The ground-state spin of spins 1/2 on a trivalent cage of 3 quadrilaterals, 6 pentagons and 1 hexagon

All 16 sites have spin s = 1/2. H = Σ J Sᵢ·Sⱼ over 24 bonds:
J = 1 on the path 1–2–…–16, 1–4, 1–7, 2–9, 3–15, 5–16, 6–12, 8–11, 10–14, 13–16
Without diagonalizing, which total spin from 0 to 8 has the least energy E(S)? M is the total Sᶻ.

Bounds are rounded outwards (lower ones down, upper ones up). Differences and the percentage come from the printed bounds.

Lieb–Mattis fails on the loop 1–2–9–8–7–1, with its 5 antiferromagnetic bonds. A best collinear state turns 2, 4, 6, 8, 10, 13, 15 down and frustrates 1–7, 5–16, 11–12, for an energy −6 + 2×0.75 = −4.5 and |M| = 1.

S(A) sums the spins on the sites A, and a ⊗ b → c gives the sizes of two spins and of their sum. In a coupled state Sᵢ acts as gᵢS(A) (projection theorem), with g = 1 at first. Joining A to B adds the energy K times the product S(A)·S(B), where K = Σ J gᵢgⱼ over the bonds between them:
  Align S(1,3,5) to 3/2: g = 1/3.
  Align S(2,4,7) to 3/2: g = 1/3.
  Align S(8,10) to 1: g = 1/2.
  Align S(9,11) to 1: g = 1/2.
  Align S(13,15) to 1: g = 1/2.
  Align S(14,16) to 1: g = 1/2.
  S₆ with S₁₂, 1/2 ⊗ 1/2 → 0: product (0 − 0.75 − 0.75)/2 = −0.75, K = 1, energy −0.75.
  S(1,3,5) with S(2,4,7), 3/2 ⊗ 3/2 → 0: product (0 − 3.75 − 3.75)/2 = −3.75, K = 6×1×(1/3)×(1/3) = 2/3, energy −2.5.
  S(13,15) with S(14,16), 1 ⊗ 1 → 0: product (0 − 2 − 2)/2 = −2, K = 4×1×(1/2)×(1/2) = 1, energy −2.
  S(8,10) with S(9,11), 1 ⊗ 1 → 0: product (0 − 2 − 2)/2 = −2, K = 4×1×(1/2)×(1/2) = 1, energy −2.
So min E ≤ −0.75 − 2.5 − 2×2 = −7.25, with S = 0. A matrix-product state certifies E(0) ≤ −8.0991. Any sector with a lower bound above that is out.

Split H − 3M into solvable pieces, whose minima add up to a lower bound. M′ is a piece's own M:
  S₁·S₇ − M′ is least at 1/2 ⊗ 1/2 → 0: −0.75 − 1×0 = −0.75; likewise S₄·S₅, S₅·S₁₆, S₇·S₈, S₁₁·S₁₂ and S₁₂·S₁₃
  S₂·S₉ − M′ is least at 1/2 ⊗ 1/2 → 0: −0.75 − 1×0 = −0.75; likewise S₃·S₁₅ and S₁₀·S₁₄
  S₅·S₆ − M′ is least at 1/2 ⊗ 1/2 → 0: −0.75 − 1×0 = −0.75; likewise S₆·S₇ and S₆·S₁₂
  S(1,3)·S(2,4) − 2M′ is least at 1 ⊗ 1 → 1: −1 − 2×1 = −3; likewise S(8,10)·S(9,11) and S(13,15)·S(14,16)
The pieces' fields total 2 + 1 = 3 on 1, 2, 3, 4, 8, 9, 10, 11, 13, 14, 15, 16; 3×1 = 3 on 5, 6, 7, 12. The sum is −6×0.75 − 3×0.75 − 3×0.75 − 3×3 = −18, so at M = S, E(S) ≥ −18 + 3S. That reaches −8.0991 at S ≈ 3.30, and excludes S ≥ 4.

A moment bound minimizes ⟨H⟩ requiring only ⟨O†O⟩ ≥ 0 for spin polynomials O of a given degree (at degree 3, scalars and vectors on connected sites), and that S² acts as S(S+1) in the moments used. Optimality adds two facts about a sector's lowest state: ⟨[H, Sᵢ·Sⱼ×Sₖ]⟩ = 0, and ⟨[O, [H, O]]⟩ ≥ 0 for O = Σ c Sᵢ·Sⱼ. Certified bounds on E(S) (costs are for S = 0), with a dash where one wasn't run:
S | multiplets | degree 1 (24 moments, <0.1 s) ≥ | degree 2 (969, 3 s) ≥ | + optimality (969, 4 s) ≥ | + degree 3 (2671, 20 s) ≥ | trial ≤
0 | 1430 | −14.4548 | −8.5070 | −8.4431 | −8.2275 | −8.0991
1 | 3432 | −14.1473 | −8.2799 | −8.2283 | −8.0664 | −7.9568
2 | 3640 | −13.4736 | −7.5973 | – | – | –
3 | 2548 | −12.4630 | −6.3788 | – | – | –
The spins not listed are already excluded.

Degree 1 removes none; degree 2 removes S = 2 and 3; optimality removes none; degree 3 removes S = 1. E(0) is enclosed to 0.1284 (1.6% of 8.0991). So the ground state has S = 0, and not the collinear 1. The lowest level of another spin lies between −8.0664 + 8.0991 = 0.0327 and −7.9568 + 8.2275 = 0.2707 higher. In H − hM, no higher spin crosses before h = 0.0327.

Uncertified, symmetrized ⟨Sᵢ·Sⱼ⟩ at S = 0 in the last relaxation (trial state in brackets), for one bond of each symmetry class: −0.35 (−0.34) on 1–2, −0.40 (−0.41) on 1–4, −0.30 (−0.30) on 1–7, −0.47 (−0.49) on 2–3, −0.26 (−0.23) on 2–9, −0.31 (−0.29) on 5–6.